How much charge puts AlH¹³⁺'s 2pπ level at −200/9?

An electron in ℝ³ has H = −½Δ − λ(13/r_A + 1/r_B) in atomic units, with A and B fixed 0.3 apart. 2pπ is the lowest level with axial angular momentum 1. We enclose the coupling λ at which its energy is −200/9.

Bounds are rounded outwards (lower ones down, upper ones up), and the denominator ⟨P·WP⟩ is rounded down. Gaps come from the printed bounds.

Put ξ = (r_A+r_B)/0.3, η = (r_B−r_A)/0.3 and ψ = (x+iy)e^(−ξ)P(ξ,η), with AB along z. Times 2r_Ar_B, the equation becomes LP = λWP, with W = 4.2ξ + 3.6η ≥ 0.6 and
LP = −(ξ²−1)(P_ξξ − 2P_ξ) − 4ξ(P_ξ − P) − (1−η²)(P_ηη − P) + 4ηP_η.
L is symmetric for the weight [(ξ²−1)(1−η²)]e^(−2ξ), under which ξ and η are independent, with ⟨ξ⟩ = 13/6, ⟨ξ²⟩ = 16/3, ⟨η²⟩ = 1/5, ⟨η⁴⟩ = 3/35, ⟨η⁶⟩ = 1/21, ⟨η⁸⟩ = 1/33 and ⟨η¹⁰⟩ = 3/143.

λ is the lowest eigenvalue of this problem, and Temple's bound needs a floor ρ under the second. The values of 1/λ are the eigenvalues of the attraction relative to −½Δ + 200/9. For one charge Z they are (3/20)Z times 1/2 (once), 1/3, 1/4, …, from hydrogen's levels at m = 1. By Weyl's inequality, the sum's second is at most A's second plus B's first. So 1/λ₂ ≤ (39/20)(1/3) + (3/20)(1/2), and ρ = 40/29 will do. Adding the two top ones already gives λ ≥ 20/21.

L acts as
L(1) = 1 + 4ξ − η²,
L(η) = 5η + 4ξη − η³,
L(η²) = −2 + 11η² + 4ξη² − η⁴,
L(η³) = −6η + 19η³ + 4ξη³ − η⁵,
so P = 16 + 14η + 7η² + 2η³ has LP = 2 + 64ξ + 58η + 56ξη + 61η² + 28ξη² + 24η³ + 8ξη³ − 7η⁴ − 2η⁵ and WP = 67.2ξ + 57.6η + 58.8ξη + 50.4η² + 29.4ξη² + 25.2η³ + 8.4ξη³ + 7.2η⁴.
Then ⟨P·LP⟩/⟨P·WP⟩ ≈ 3482.958/3585.221, the mean, is between 0.97147 and 0.97148, so λ ≤ 0.97148. The residual f = LP − 0.97WP is
2 − 1.184ξ + 2.128η − 1.036ξη + 12.112η² − 0.518ξη² − 0.444η³ − 0.148ξη³ − 13.984η⁴ − 2η⁵.
Averaged over η, f² is about 11.75 − 9.069ξ + 1.912ξ², and its exact coefficients give ⟨f²⟩ ≤ 2.30. The variance is at most ⟨f²/W⟩/⟨P·WP⟩, and W ≥ 0.6 puts that under 2.30/(0.6×3585.221) ≤ 0.00107. Temple's bound, mean − variance/(ρ − mean), is λ ≥ 0.97147 − 0.00107/(40/29 − 0.97148) ≥ 0.9688.

Goerisch's device recovers what W ≥ 0.6 wastes: for any polynomial w, ⟨f²/W⟩ ≤ 2⟨fw⟩ − ⟨Ww²⟩ + ⟨(f−Ww)²⟩/0.6. From 3.84 at w = 0, the best w of degrees (0,1) in ξ and η gives 3.61 (λ ≥ 0.96900), (1,2) gives 1.72 (λ ≥ 0.97029), (1,4) gives 0.743 (λ ≥ 0.97096), (2,6) gives 0.420 (λ ≥ 0.97118) and (4,8) gives 0.322 (λ ≥ 0.97124).

At w = 0, dropping any term but the 16 from 16 + 14η + 7η² + 2η³ leaves only λ ≤ 1.04 without 14η, [0.644, 0.979] without 7η² and [0.943, 0.973] without 2η³.

Lehmann's method maximizes Temple's bound over all P of given degrees in ξ and η, still with ρ = 40/29. The small w has the same degrees as P, and the large w, which the gap refers to, one more in ξ and two more in η. Each row raises whichever degree turns out to help more.
degrees | λ ≥ (small w) | λ ≥ (large w) | λ ≤ | gap/λ | time
(0,0) | none | 0.848 | 1.041 | 20% | 2 ms
(0,1) | 0.853 | 0.958 | 0.978 | 2.1% | 3 ms
(0,2) | 0.9600 | 0.9698 | 0.9718 | 0.21% | 4 ms
(0,3) | 0.96957 | 0.97110 | 0.97146 | 0.037% | 6 ms
(1,3) | 0.971023 | 0.971302 | 0.971397 | 0.0098% | 20 ms
(1,4) | 0.971207 | 0.971343 | 0.971392 | 0.0050% | 30 ms
(2,4) | 0.971349 | 0.971377 | 0.971388 | 0.0011% | 50 ms
(3,4) | 0.9713753 | 0.9713842 | 0.9713875 | 0.00034% | 0.1 s
(4,4) | 0.9713807 | 0.9713859 | 0.9713874 | 0.00015% | 0.2 s

By scaling, charges 13 and 1 at the distance 0.3λ have the energy (−200/9)/λ². By the virial theorem, distance times energy falls as they part, so AlH¹³⁺ at 0.3 has 2pπ below (−200/9)/0.971388 ≤ −22.87.